Effective mass along ∇x from the ground state's density, in a body-centred tetragonal lattice with space group I4̄

In the infinite continuum, H = −∇² + (∇²√ρ)/√ρ has ground state √ρ, where

ρ = 1 − 0.4 C₁ + 0.3 C₂
C₁ = cos x cos z + cos y cos z
C₂ = cos(2x + y) sin z − cos(x − 2y) sin z

The coordinates are the phases of the reciprocal basis vectors, in which ∇² = ∂x² + ∂y² + 1.5∂z². For small k along ∇x the lowest band is φ|k|². Bound φ = m/m*, which is also a mean-field condensate's superfluid fraction at this density.

Bounds are rounded outwards (lower ones down, upper ones up). Percentages come from the printed numbers.

For periodic u, the state √ρ exp(iκ(x + u)) has energy κ²J, where J = ⟨ρ|∇(x + u)|²⟩ is a mean over the cell. The best u is exact to order κ², so φ = min J. Subdividing the cell proves 0.19 ≤ ρ ≤ 1.81, so φ ≥ 0.19. By Cauchy–Schwarz, any conserved current also gives a lower bound. A uniform one gives φ ≥ 1/⟨1/ρ⟩ ≥ 0.83, and straight streamlines (Leggett) the mean of each line's harmonic mean, φ ≥ 0.89. At fixed x, ρ averages to 1, so no u(x) improves on φ ≤ 1.

Any u has a residual r = ∇·ρ∇(x + u), and correcting it would lower J by exactly ⟨r (−∇·ρ∇)⁻¹ r⟩. Replacing ρ there by its extremes puts the minimum between J − R/0.19 and J − R/1.81, where R = ⟨r (−∇²)⁻¹ r⟩. These 25 waves are needed, with −∇²f = tf:

wave | t | mean square
f₁ = sin x cos z | 2.5 | 1/4
f₂ = sin(2x + y) sin z | 6.5 | 1/4
f₃ = sin(x − 2y) sin z | 6.5 | 1/4
f₄ = sin(x + y) | 2 | 1/2
f₅ = sin(x − y) | 2 | 1/2
f₆ = sin 2x | 4 | 1/2
f₇ = sin(x + y) sin 2z | 8 | 1/4
f₈ = sin(x + y) cos 2z | 8 | 1/4
f₉ = sin(x − y) sin 2z | 8 | 1/4
f₁₀ = sin(x − y) cos 2z | 8 | 1/4
f₁₁ = sin(3x − y) | 10 | 1/2
f₁₂ = sin 2x sin 2z | 10 | 1/4
f₁₃ = sin 2x cos 2z | 10 | 1/4
f₁₄ = sin(x + 3y) | 10 | 1/2
f₁₅ = sin 2y sin 2z | 10 | 1/4
f₁₆ = sin(2x + 2y) sin 2z | 14 | 1/4
f₁₇ = sin(2x − 2y) sin 2z | 14 | 1/4
f₁₈ = sin(3x + y) sin 2z | 16 | 1/4
f₁₉ = sin(3x − y) cos 2z | 16 | 1/4
f₂₀ = sin(x + 3y) cos 2z | 16 | 1/4
f₂₁ = sin(x − 3y) sin 2z | 16 | 1/4
f₂₂ = sin(4x + 2y) | 20 | 1/2
f₂₃ = sin(2x − 4y) | 20 | 1/2
f₂₄ = sin(4x + 2y) cos 2z | 26 | 1/4
f₂₅ = sin(2x − 4y) cos 2z | 26 | 1/4

∇x·∇C₁ = −f₁ and ∇x·∇C₂ = −2 f₂ + f₃. So u = 0 has r = 0.4 f₁ − 0.6 f₂ + 0.3 f₃ and R = 0.4²×(1/4)/2.5 + 0.6²×(1/4)/6.5 + 0.3²×(1/4)/6.5 ≈ 0.03331, giving 0.824 ≤ φ ≤ 0.982, which gains nothing from below. Next vary u in f₁, f₂ and f₃.

−∇·(C₁∇f₁) = (1/4) f₄ + (1/4) f₅ + (1/2) f₆ + f₈ + f₁₀ + (5/4) f₁₃
−∇·(C₂∇f₁) = −(1/2) f₇ − (3/4) f₁₅ − (5/4) f₁₇ + (3/2) f₁₈
−∇·(C₁∇f₂) = (3/2) f₇ + (7/4) f₁₂ + (9/4) f₁₆ + (5/2) f₁₈
−∇·(C₂∇f₂) = −(5/4) f₁₁ − (5/4) f₁₄ + 2 f₁₉ + 2 f₂₀ + (5/2) f₂₂ − (13/4) f₂₄
−∇·(C₁∇f₃) = (3/2) f₉ − (7/4) f₁₅ + (9/4) f₁₇ + (5/2) f₂₁
−∇·(C₂∇f₃) = (5/4) f₁₁ − (5/4) f₁₄ − 2 f₁₉ + 2 f₂₀ − (5/2) f₂₃ + (13/4) f₂₅

With coefficients c₁, c₂ and c₃, J = 1 − 0.2 c₁ + 0.3 c₂ − 0.15 c₃ + 0.625 c₁² + 1.625 c₂² + 1.625 c₃². Near its minimum, u = 0.16 f₁ − 0.09 f₂ + 0.05 f₃ has J ≈ 0.9667 and
r = −0.015 f₂ − 0.025 f₃ + 0.016 f₄ + 0.016 f₅ + 0.032 f₆ − 0.03 f₇ + 0.064 f₈ + 0.03 f₉ + 0.064 f₁₀ − 0.0525 f₁₁ − 0.063 f₁₂ + 0.08 f₁₃ − 0.015 f₁₄ + 0.001 f₁₅ − 0.081 f₁₆ + 0.105 f₁₇ − 0.162 f₁₈ + 0.084 f₁₉ + 0.024 f₂₀ + 0.05 f₂₁ + 0.0675 f₂₂ + 0.0375 f₂₃ − 0.08775 f₂₄ − 0.04875 f₂₅.
Then R ≈ 0.00214 (its largest parts being 19% from f₁₈, 9.2% from f₁₇ and 7.5% from f₁₃), so 0.955 ≤ φ ≤ 0.966. The best u has the symmetry of ∇x·∇ρ, and all such waves up to a cutoff give:

symmetrized waves in u | J ≤ | φ ≥ | φ ≤ | width/(1 − φ) | time
16 with t ≤ 6.5 | 0.9665 | 0.9563 | 0.9654 | 25% | 1 ms
38 with t ≤ 14 | 0.9653 | 0.9600 | 0.9648 | 13% | 5 ms
86 with t ≤ 22 | 0.9644 | 0.9629 | 0.9643 | 3.9% | 2 ms
206 with t ≤ 38.5 | 0.96406 | 0.96385 | 0.96404 | 0.53% | 8 ms
388 with t ≤ 58 | 0.964011 | 0.963976 | 0.964007 | 0.086% | 25 ms

So 1.037336 ≤ m*/m ≤ 1.037371. Second order in ρ − 1 gives 1 − 0.03331, which is provably too high, by about 7.5% of 1 − φ. Along ∇z, φ lies in [0.9345, 0.9346], so that direction is heavier.

Changing the modulation gives:

ρ | second order | certified φ
1 − 0.2 C₁ + 0.15 C₂ | 0.9917 | [0.9915, 0.9916]
1 + 0.3 C₂ | 0.9827 | [0.9821, 0.9822]
1 − 0.4 C₁ | 0.9840 | [0.9831, 0.9832]